A sum of squares for two coupled anharmonic coordinates

(a) A particle in two dimensions has H = −∇² + V with V = 4x⁴ + y⁴ + x²y/4 (ħ²/2m = 1). E₀ is its lowest energy. Enclose E₀ between a sum of squares and a Gaussian.
(b) As in (a), with V = 4x⁴ + y⁴ + x²y/2.
(c) As in (a), with V = 4x⁴ + y⁴ + 4x²y.

Bounds are rounded outwards (lower ones down, upper ones up). Gaps and percentages come from the rounded numbers as printed.

(a) For any real vector field W, H = ΣAᵢ†Aᵢ + U with Aᵢ = ∂ᵢ + Wᵢ and U = V + div W − |W|². So E₀ ≥ min U.

W = (x, y) has div W = 2 and |W|² = x² + y², so
  U = 4x⁴ + y⁴ + x²y/4 − x² − y² + 2
    = 4(x² − y²/32 − 5/32)² + (255/256)(y² − 133/255)² + (1/4)(xy + x/2)² + 3x²/16 + 416/255
and E₀ ≥ 416/255 > 1.63.

W = (3x/2, y) has div W = 5/2 and |W|² = 9x²/4 + y², so
  U = 4x⁴ + y⁴ + x²y/4 − 9x²/4 − y² + 5/2
    = 4(x² − y²/32 − 5/16)² + (255/256)(y² − 46/85)² + (1/4)(xy + x/2)² + 3x²/16 + 309/170
and E₀ ≥ 309/170 > 1.81.

Upper bound. Let ψ² be Gaussian with variances (α, β) and mean (0, y₀), so that its kinetic energy is 1/(4α) + 1/(4β). Here ⟨V⟩ = 12α² + y₀⁴ + 6y₀²β + 3β² + y₀α/4. With α = 1/5, β = 2/5 and y₀ = 0, E₀ ≤ (5/4 + 5/8) + (12/25 + 12/25) = 567/200 < 2.84.

So 1.81 ≤ E₀ ≤ 2.84, a gap of 38% of the zero-point energy. Numerically (uncertified) E₀ ≈ 2.743. On the same scale the lower bounds 1.63 and 1.81 miss it by 41% and 34%, and the upper by 3.5%.

(b) W = (x, y) has div W = 2 and |W|² = x² + y², so
  U = 4x⁴ + y⁴ + x²y/2 − x² − y² + 2
    = 4(x² − y²/16 − 3/16)² + (63/64)(y² − 5/9)² + (1/2)(xy + x/2)² + 3x²/8 + 14/9
and E₀ ≥ 14/9 > 1.55.

W = (3x/2, y) has div W = 5/2 and |W|² = 9x²/4 + y², so
  U = 4x⁴ + y⁴ + x²y/2 − 9x²/4 − y² + 5/2
    = 4(x² + y/16 − 9/32)² + (y² − 5/8)² + (15/64)(y + 3/10)² + 567/320
and E₀ ≥ 567/320 > 1.77.

W = (5x/3, y + 1/12) has div W = 8/3 and |W|² = 25x²/9 + y² + y/6 + 1/144, so
  U = 4x⁴ + y⁴ + x²y/2 − 25x²/9 − y² − y/6 + 383/144
    = 4(x² + y/16 − 25/72)² + (y² − 7/12)² + (29/192)(y + 2/87)² + 34523/18792
and E₀ ≥ 34523/18792 > 1.83.

Upper bound. Here ⟨V⟩ = 12α² + y₀⁴ + 6y₀²β + 3β² + y₀α/2. With α = 1/5, β = 2/5 and y₀ = 0, E₀ ≤ (5/4 + 5/8) + (12/25 + 12/25) = 567/200 < 2.84.

So 1.83 ≤ E₀ ≤ 2.84, a gap of 37% of the zero-point energy (2.74). Numerically (uncertified) E₀ ≈ 2.741. On the same scale the lower bounds 1.55, 1.77 and 1.83 miss it by 43%, 35% and 33%, and the upper by 3.6%.

(c) W = (x, y) has div W = 2 and |W|² = x² + y², so
  U = 4x⁴ + y⁴ + 4x²y − x² − y² + 2
    = 4(x² − y²/16 + 3y/8 − 3/16)² + (63/64)(y² + 2y/21 − 67/63)² + (1/2)(xy + x)² + (3/7)(y + 8/9)² + 11/27
and E₀ ≥ 11/27 > 0.40.

W = (x, y + 1/3) has div W = 2 and |W|² = x² + y² + 2y/3 + 1/9, so
  U = 4x⁴ + y⁴ + 4x²y − x² − y² − 2y/3 + 17/9
    = 4(x² − y²/12 + y/3 − 5/24)² + (35/36)(y² + 4y/35 − 13/14)² + (2/3)(xy + x)² + (22/105)(y + 5/22)² + 343/396
and E₀ ≥ 343/396 > 0.86.

W = (x, 3x²/2 + 5y/4) has div W = 9/4 and |W|² = 9x⁴/4 + 15x²y/4 + x² + 25y²/16, so
  U = 7x⁴/4 + y⁴ + x²y/4 − x² − 25y²/16 + 9/4
    = (7/4)(x² − y²/14 − 5/14)² + (111/112)(y² − 5/6)² + (1/4)(xy + x/2)² + 3x²/16 + 257/192
and E₀ ≥ 257/192 > 1.33.

Upper bound. Here ⟨V⟩ = 12α² + y₀⁴ + 6y₀²β + 3β² + 4y₀α. With α = 1/5, β = 2/5 and y₀ = −1/5, E₀ ≤ (5/4 + 5/8) + (12/25 + 361/625 − 4/25) = 13863/5000 < 2.78.

So 1.33 ≤ E₀ ≤ 2.78, a gap of 51% of the zero-point energy (2.83). Numerically (uncertified) E₀ ≈ 2.581. On the same scale the lower bounds 0.40, 0.86 and 1.33 miss it by 77%, 61% and 44%, and the upper by 7.0%.